Ground state of a quantum graph with one independent loop and four Dirichlet ends

The wires are AB, CD, EH, AO, FO, HO of length 1; AH, BC, BE, EF, FG, CO of length 2. On each, the Hamiltonian is −d²/dx². At an end marked O, ψ = 0. At the vertices A to H, ψ is continuous and its outgoing slopes add up to zero. Bound the lowest level λ₁.

Bounds are rounded outwards (lower ones down, upper ones up), and the tabulated energies are rounded up. Gaps come from the printed bounds.

The total length is 18, and cutting CD or FG would isolate a part from O, so rearrangement onto an interval with one free end gives λ₁ ≥ π²/1296 ≥ 0.00761.

The torsion function w solves −w″ = 1. Its vertex values, named after the vertices, obey Σ(own − neighbour's)/ℓ = Σℓ/2, summed over a vertex's wires, of lengths ℓ:

5A − 2B − H = 4
−2A + 4B − C − E = 5
−B + 4C − 2D = 5
−2C + 2D = 1
−B + 4E − F − 2H = 5
−E + 4F − G = 5
−F + G = 2
−A − 2E + 5H = 4

So (A, B, C, D, E, F, G, H) = (1842, 2824, 2750, 2973, 2632, 1918, 2810, 1778)/446.

wire | ℓ | w, with x from the first end | maximum | ∫w | ∫w²
AB | 1 | 921/223 + 1205x/446 − x²/2 | 6.332 at B | 5.314 | 28.65
AH | 2 | 921/223 + 207x/223 − x²/2 | 4.561 at x = 207/223 | 8.783 | 38.62
BC | 2 | 1412/223 + 409x/446 − x²/2 | 6.7523 at x = 409/446 | 13.164 | 86.70
BE | 2 | 1412/223 + 175x/223 − x²/2 | 6.640 at x = 175/223 | 12.900 | 83.28
CD | 1 | 1375/223 + x − x²/2 | 6.666 at D | 6.499 | 42.26
EF | 2 | 1316/223 + 89x/446 − x²/2 | 5.921 at x = 89/446 | 10.868 | 59.53
EH | 1 | 1316/223 − 631x/446 − x²/2 | 5.901 at E | 5.027 | 25.58
FG | 2 | 959/223 + 2x − x²/2 | 6.300 at G | 11.268 | 64.19
AO | 1 | 921/223 − 1619x/446 − x²/2 | 4.130 at A | 2.148 | 6.04
CO | 2 | 1375/223 − 929x/446 − x²/2 | 6.166 at C | 6.833 | 29.72
FO | 1 | 959/223 − 1695x/446 − x²/2 | 4.300 at F | 2.234 | 6.53
HO | 1 | 889/223 − 1555x/446 − x²/2 | 3.987 at H | 2.077 | 5.64

For a positive function, the least value of −w″/w is a lower bound (Barta), so λ₁ ≥ 1/max w ≥ 0.1480. As a trial state, w gives λ₁ ≤ ∫w/∫w² ≈ 87.12/476.7, at most 0.1828.

Grounding one more vertex (ψ = 0 there) gives a lowest level of at most λ₂. The new torsion function peaks at 5.782 for A, 5.431 for B, 5.985 for C, 6.113 for D, 43/8 for E, 6.312 for F, 6.534 for G and 5.890 for H. With E grounded it has A = 41/16, B = 15/4, C = 39/8, D = 43/8, F = 7/3, G = 13/3, H = 21/16 and peaks at D, so Barta gives λ₂ ≥ 0.186.

With more digits, the energy of w is 87.115/476.74 ≈ 0.18273, and its variance is 18/476.74 − 0.18273² ≈ 0.00437. Temple's bound is 0.18273 − 0.00437/(0.186 − 0.18273), which leaves nothing. Each further step solves −v″ = w and replaces w by v. The table gives its energy and variance, and Temple's bound both with λ₂ ≥ 0.186 and with λ₂ ≥ 0.29, which an exact count of levels proves.

step | upper | variance | lower, with 0.186 | with 0.29 | smaller gap/upper | time so far
1 | 0.1828 | 0.00437 | no bound | 0.1420 | 22% | <1 ms
2 | 0.18104 | 4.627×10⁻⁵ | 0.17171 | 0.18061 | 0.24% | 2 ms
3 | 0.180917 | 7.04×10⁻⁶ | 0.179531 | 0.180852 | 0.036% | 4 ms
4 | 0.180884 | 2.2×10⁻⁶ | 0.180453 | 0.180863 | 0.012% | 6 ms